Two-photon Rabi model with a Kerr term: lowest level of a sector

A doublet (σz = ±1, σ₊ = σ₋† = |↑⟩⟨↓|) couples to an untruncated oscillator a. In units of a's quantum,
H = a†a + 0.1σz + 0.5a†²a² + 0.1(a² + a†²)(σ₊ + σ₋).
Enclose the lowest energy E among the states that H connects to |0,↓⟩ (no quanta).

Bounds are rounded outwards (lower ones down, upper ones up). Gaps, misses and percentage errors come from the printed numbers.

a²σ₊ annihilates |0,↓⟩, and a†²σ₊ and a†²σ₋ alternately generate |0,↓⟩, |2,↑⟩, |4,↓⟩, |6,↑⟩, |8,↓⟩, …. In this chain d(n) = ⟨n|H|n⟩ and β(n) = ⟨n−1|H|n⟩², counting sites from 0.
|4j,↓⟩: d(2j) = 4j − 0.1 + 0.5(4j)(4j−1) = 8j² + 2j − 0.1, β(2j) = 0.01(4j)(4j−1).
|4j+2,↑⟩: d(2j+1) = (4j+2) + 0.1 + 0.5(4j+2)(4j+1) = 8j² + 10j + 3.1, β(2j+1) = 0.01(4j+2)(4j+1).
Thus d = −0.1, 3.1, 9.9, 21.1, 35.9, 55.1, 77.9, 105.1, … and β = 0, 0.02, 0.12, 0.3, 0.56, 0.9, 1.32, 1.82, ….

For any weight q > 0, a link can lower the energy by at most qψ(n)² + (β/q)ψ(n−1)², by a completed square. So H ≥ diag R, with R(n) = d(n) − q(n) − β(n+1)/q(n+1) and q(0) = 0. The weights q(2j) = 1.25(4j) and q(2j+1) = 1.25(4j+2) give
R(2j) = 8j² + 2j − 0.1 − 1.25(4j) − 0.008(4j+1) = 8j² − 3.032j − 0.108,
R(2j+1) = 8j² + 10j + 3.1 − 1.25(4j+2) − 0.008(4j+3) = 8j² + 4.968j + 0.576.
So R = −0.108, 0.576, 4.86, 13.544, 25.828, … and E ≥ R(0) = −0.108.

Now keep sites 0 to 3 exact. Beyond site 3, R(n) ≥ R(4) = 25.828 ≥ x = −0.1064, so there the pivots of H − x, eliminated inwards by p(n) = d(n) − x − β(n+1)/p(n+1), are at least q(n). From q(4) = 10, rounding down:
p(3): 21.2064 − 0.56/10 → 21.1504
p(2): 10.0064 − 0.3/21.1504 → 9.9922
p(1): 3.2064 − 0.12/9.9922 → 3.1943
p(0): 0.0064 − 0.02/3.1943 → 0.0001
All are positive, so E ≥ −0.1064. The state ψ = (20, −1) has Σψ² = 401 and Σdψ² = −40 + 3.1 = −36.9, and the links subtract 2(20√0.02) ≥ 5.656, so ⟨H⟩ ≤ (−36.9 − 5.656)/401 ≤ −0.1061.

The coupling lowers the level by S = d(0) − E ≈ 0.00626. Each row is a separate certificate, whose pivots keep more digits than the worked ones.
last site kept | lower (pivots) | upper (chain cut there) | gap/S | time
1 | −0.106285 | −0.106237 | 0.0077 | 4 ms
2 | −0.106261309 | −0.106261213 | 1.5e-5 | 2 ms
3 | −0.1062612473 | −0.1062612472 | 1.6e-8 | 2 ms

The bound −0.108 misses by 28% of S, of which 78% is ⟨R⟩ − R(0) and 22% the dropped squares. Uncertified, ⟨a†a⟩ ≈ 0.00392 and ⟨σz⟩ ≈ −0.996.

Second-order perturbation theory about site 0 gives −0.1 − 0.02/3.2 ≈ −0.1062500000, which is too high by 0.18% of S. Fourth order adds (0.02/3.2²)(0.02/3.2 − 0.12/10) ≈ −0.0000112305, and the sum, −0.1062612305, is too high by 2.7e-4% of S. Without the odd links (rotating-wave approximation) the lowest level is the unpaired |0,↓⟩, at −0.1, which is too high by 100% of S.

With the couplings scaled by λ, new round weights, and the miss and S taken from each row's upper bound:
λ | bound from the least R | E | its miss/S
0.25 | −0.100500 | [−0.100391, −0.100390] | 28%
0.5 | −0.102000 | [−0.101564, −0.101563] | 28%
1.5 | −0.115000 | [−0.114120, −0.114119] | 6.2%
2 | −0.13200 | [−0.12519, −0.12518] | 27%
3 | −0.16000 | [−0.15718, −0.15717] | 5.0%